Completing the square for H₈⁷⁺ as a 4-pointed star

Nuclei 1–4 (charge 1) are at height z = 0, 0.42 from the z axis, at azimuths 0°, 90°, 180° and 270°; nuclei 5–8 (charge 1) are at height z = 0, 0.78 from the z axis, at azimuths 45°, 135°, 225° and 315°. They are held fixed. An electron in ℝ³, at distances r₁, …, r₈ from them, has H = −½Δ − 1/r₁ − … − 1/r₈ in atomic units. We bound its ground energy E from below by an inequality that holds point by point.

Bounds are rounded outwards (lower ones down, upper ones up). Gaps, and the percentages of them closed, come from the printed numbers.

For any real vector field F, ‖∇ψ + Fψ‖² ≥ 0 shows that E is at least the infimum of W = V + ½div F − ½|F|², V being H's potential. With unit vectors uᵢ pointing away from the nuclei, div uᵢ = 2/rᵢ. So F = u₁ + u₂ + u₃ + u₄ + u₅ + u₆ + u₇ + u₈ cancels V exactly, but reaches |F| = 8 far away and proves only E ≥ −32.

The point group D₄h makes the sites within {1–4} and {5–8} equivalent. The distances are
site | to 1 | to 2 | to 3 | to 4 | to 5 | to 6 | to 7 | to 8
1 | 0 | 0.594 | 0.84 | 0.594 | 0.567 | 1.12 | 1.12 | 0.567
5 | 0.567 | 0.567 | 1.12 | 1.12 | 0 | 1.10 | 1.56 | 1.10

Keep those cusps but let F = Σ fᵢuᵢ weaken with tᵢ = rᵢ/(rᵢ + 0.8). Then V + ½div F = Σ [(fᵢ − Zᵢ)/rᵢ + ½uᵢ·∇fᵢ], Zᵢ being the charges. Tuning the coefficients, and then searching among round ones nearby, gives
f₁ = 1 − 2.5t₁ − 0.5t₁² + 1.5t₁(t₂+t₄) + t₁t₃ + t₁(t₅+t₈) + 0.5t₁(t₆+t₇),
f₅ = 1 − t₅ − 4t₅² − 0.5t₅(t₃+t₄) + 0.5t₅(t₆+t₈),
and the others by symmetry. Far away every t is 1, so Σ fᵢ = 4×5 + 4×(−4) = 4 and W = −8. At some nearer points, in floating point, with W from the two rounded columns before it:
point | all tᵢ | all fᵢ | V + ½div F | ½F² | W
centroid | 0.34 0.34 0.34 0.34 0.49 0.49 0.49 0.49 | 1.06 1.06 1.06 1.06 −0.39 −0.39 −0.39 −0.39 | −9.443 | 0.000 | −9.443
midway 1–5 | 0.26 0.39 0.54 0.51 0.26 0.57 0.62 0.51 | 1.17 1.17 1.23 1.20 0.47 −0.85 −1.05 −0.56 | −7.500 | 1.438 | −8.938
midway 1–2 | 0.27 0.27 0.45 0.45 0.38 0.51 0.57 0.51 | 1.09 1.09 1.07 1.07 0.08 −0.50 −0.75 −0.50 | −8.931 | 0.269 | −9.200
midway 5–6 | 0.46 0.14 0.46 0.55 0.41 0.41 0.61 0.61 | 1.13 1.11 1.13 1.21 −0.07 −0.07 −0.95 −0.95 | −6.895 | 2.925 | −9.820
midway 1–6 | 0.41 0.17 0.36 0.47 0.46 0.41 0.55 0.56 | 1.04 1.08 1.05 1.06 −0.26 −0.06 −0.63 −0.70 | −9.095 | 0.094 | −9.189
At a nucleus W stays finite, but can depend on the direction of approach: −9.36 ± 0.58 at 1 and −8.28 ± 0.97 at 5. The lowest value that a search finds is −10.014, at the distances 0.58, 0.58, 0.58, 0.58, 0.87, 0.88, 0.88, 0.88 from the nuclei. Points prove nothing between them, so interval arithmetic covers space, up to symmetry, with about 40000 boxes, and proves W ≥ −10.02 in all of them and beyond. Hence E ≥ −10.02.

W is concave in the coefficients, so tuning them is a convex problem. The proved floors below come from unrounded coefficients, tuned with a penalty on their size and a margin far away to spare boxes; the last column is the optimum without those, on sample points and uncertified. If ten million boxes give no proof, the penalty is raised, and the table counts only the last try. Gaps are measured from the top of −9.5312 ≤ E ≤ −9.5300, which 19 Sturmian shells give in 2.6 s.
terms in fᵢ | coefficients | E ≥ | gap/(−E) | boxes | time | optimum
tᵢ | 2 | −11.9 | 25% | 5000 | 0.4 s | −11.8
up to tᵢ² | 4 | −10.9 | 14% | 50000 | 0.6 s | −10.9
up to tᵢ⁴ | 8 | −10.21 | 7.1% | 200000 | 0.6 s | −10.18
up to tᵢ², tᵢtⱼ | 12 | −9.622 | 0.97% | 5000000 | 33 s | −9.613
up to tᵢ³, tᵢtⱼ | 14 | −9.586 | 0.59% | 5000000 | 33 s | −9.583
up to tᵢ⁴, tᵢtⱼ, tᵢ²tⱼ, tᵢtⱼ² | 32 | −9.571 | 0.43% | 4000000 | 29 s | −9.536

From the optimum −10.9, two more powers of tᵢ close 53% of the gap, and the products tᵢtⱼ instead close 94%. In the second row, 59% of the optimum's Lagrange multipliers sit within 0.04 of {1–4}, where W swings over −9.65 ± 1.22 with the direction. With the products that swing is ± 0.40. Leaving out one product and its symmetric partners lowers the optimum −9.613 to −9.713 for t₁t₅ (0.567 apart), −9.665 for t₅t₆ (1.10 apart), −9.653 for t₁t₃ (0.84 apart) and −9.649 for t₁t₆ (1.12 apart), but widens the fourth row's optimal gap by under a fifth for t₁t₂ (0.594 apart) or t₅t₇ (1.56 apart).